Bosons in a Landau level at ν = 4 with V₀ and V₂ repulsion: bounds in the thermodynamic limit

Bosons are restricted to a Landau level of the infinite plane, at filling ν = 4. Pairs of relative angular momentum m have the energies V₀ = 1 and V₂ = 0.75, and the others none. The magnetic length is 1. Bound e, the least energy per particle of a translation-invariant state.

Bounds are rounded outwards (lower ones down, upper ones up). Gaps come from the printed numbers.

Uncorrelated bosons have e₀ = 2ν Σ V_m = 14. A condensate with one vortex per cell has e = ν Σ_G u(G) over the reciprocal lattice, with u = Σ V_m L_m(G²) exp(−G²/2) = (7/4 − (3/2) G² + (3/8) G⁴) exp(−G²/2). Averaged over translations, these bound e from above. Each u is taken at the unrounded G, and r collects the further shells and the rounding.
Triangular, G ≈ 0, 2.69, 4.67, 5.39: 4·[1.75 + 6·0.282 + 6·0.00276 + 6·0.000137 + r] ≤ 13.84, with r ≈ −0.0005.
Square, G ≈ 0, 2.51, 3.54, 5.01: 4·[1.75 + 4·0.308 + 4·0.0787 + 4·0.000701 + r] ≤ 13.21, with r ≈ 0.0006.
Rectangular of aspect 2.5 (the best of 32 further shapes), G ≈ 0, 1.59, 3.17, 3.96: 4·[1.75 + 2·0.0993 + 2·0.161 + 2·0.0275 + r] ≤ 9.51, with r ≈ 0.05.

The pair projector on m has the Fourier transform 4π L_m(q²) exp(−q²/2), with Laguerre's L_m. A positive-definite interaction costs at least its Hartree energy less its self-energy, which for that projector is ν − (−1)^m per particle. Pairs with odd m don't occur, so their energies can be changed freely, and the others can be lowered. So use any pair energies w_m with w_m ≤ V_m for even m and P(x) = Σ w_m L_m(x) ≥ 0 for x = q² ≥ 0. Then e ≥ 3 Σ_even w_m + 5 Σ_odd w_m.
With w₀, …, w₃ = 1, 0.3, 0.628, 0, Σ w_m L_m(x) = 1.928 − 1.556 x + 0.628 x²/2!. An exact root count shows P ≥ 0, with a local minimum of 0.00034 at q ≈ 1.57. So e ≥ 3·1.628 + 5·0.3 ≥ 6.38.
With w₀, …, w₅ = 1, 0.296, 0.613, 0.201, 0, −0.02, Σ w_m L_m(x) = 2.09 − 2.025 x + 1.016 x²/2! − 0.001 x³/3! − 0.1 x⁴/4! + 0.02 x⁵/5!. An exact root count shows P ≥ 0, with local minima of 0.0014 at q ≈ 1.46 and 0.69 at q ≈ 3.97. So e ≥ 3·1.613 + 5·0.477 ≥ 7.22.

The table gives the best such bound, with w_m to six places, as more m are used, so its rows are separate certificates that can beat the more coarsely rounded working above. It also describes the dual optimum (uncertified): the rings where P = 0, which carry all its structure factor, and its pairs per particle in each channel, which would be 8 without correlations.
m ≤ | e ≥ | gap | first rings, q | pairs, m = 0, 2, … | time
1 | 3.00 | 145% | – | 3.00 | 0.1 s
3 | 6.38 | 70% | 1.57 | 6.38, 0 | 0.6 s
5 | 7.23 | 51% | 1.46, 4.00 | 7.24, 0, 13.8 | 0.5 s
7 | 7.23 | 51% | 1.46, 4.00 | 7.24, 0, 13.8, 6.55 | 0.5 s
9 | 7.28 | 50% | 1.46, 3.87 | 7.29, 0, 13.1, 12.3 | 0.5 s
13 | 7.31 | 49% | 1.45, 3.78, 4.73 | 7.32, 0, 12.7, 13.3 | 0.7 s
21 | 7.32 | 49% | 1.45, 3.76, 4.59 | 7.32, 0, 12.7, 13.4 | 0.6 s
33 | 7.32 | 49% | 1.45, 3.76, 4.56 | 7.32, 0, 12.7, 13.4 | 1 s
So 7.32 ≤ e ≤ 9.51, with the lower bound from the row m ≤ 21, whose own certificate isn't printed. Gaps are shares of e₀ − 9.51 = 4.49, and include the trial state's error.

Other fillings, with m ≤ 21:
ν | e ≥ | e ≤ | best state tried
2/3 | 0.49 | 1.59 | rectangular of aspect 2.5
3/2 | 2.14 | 3.57 | rectangular of aspect 2.5
3 | 5.22 | 7.13 | rectangular of aspect 2.5
6 | 11.54 | 14.26 | rectangular of aspect 2.5
20 | 41.40 | 47.52 | rectangular of aspect 2.5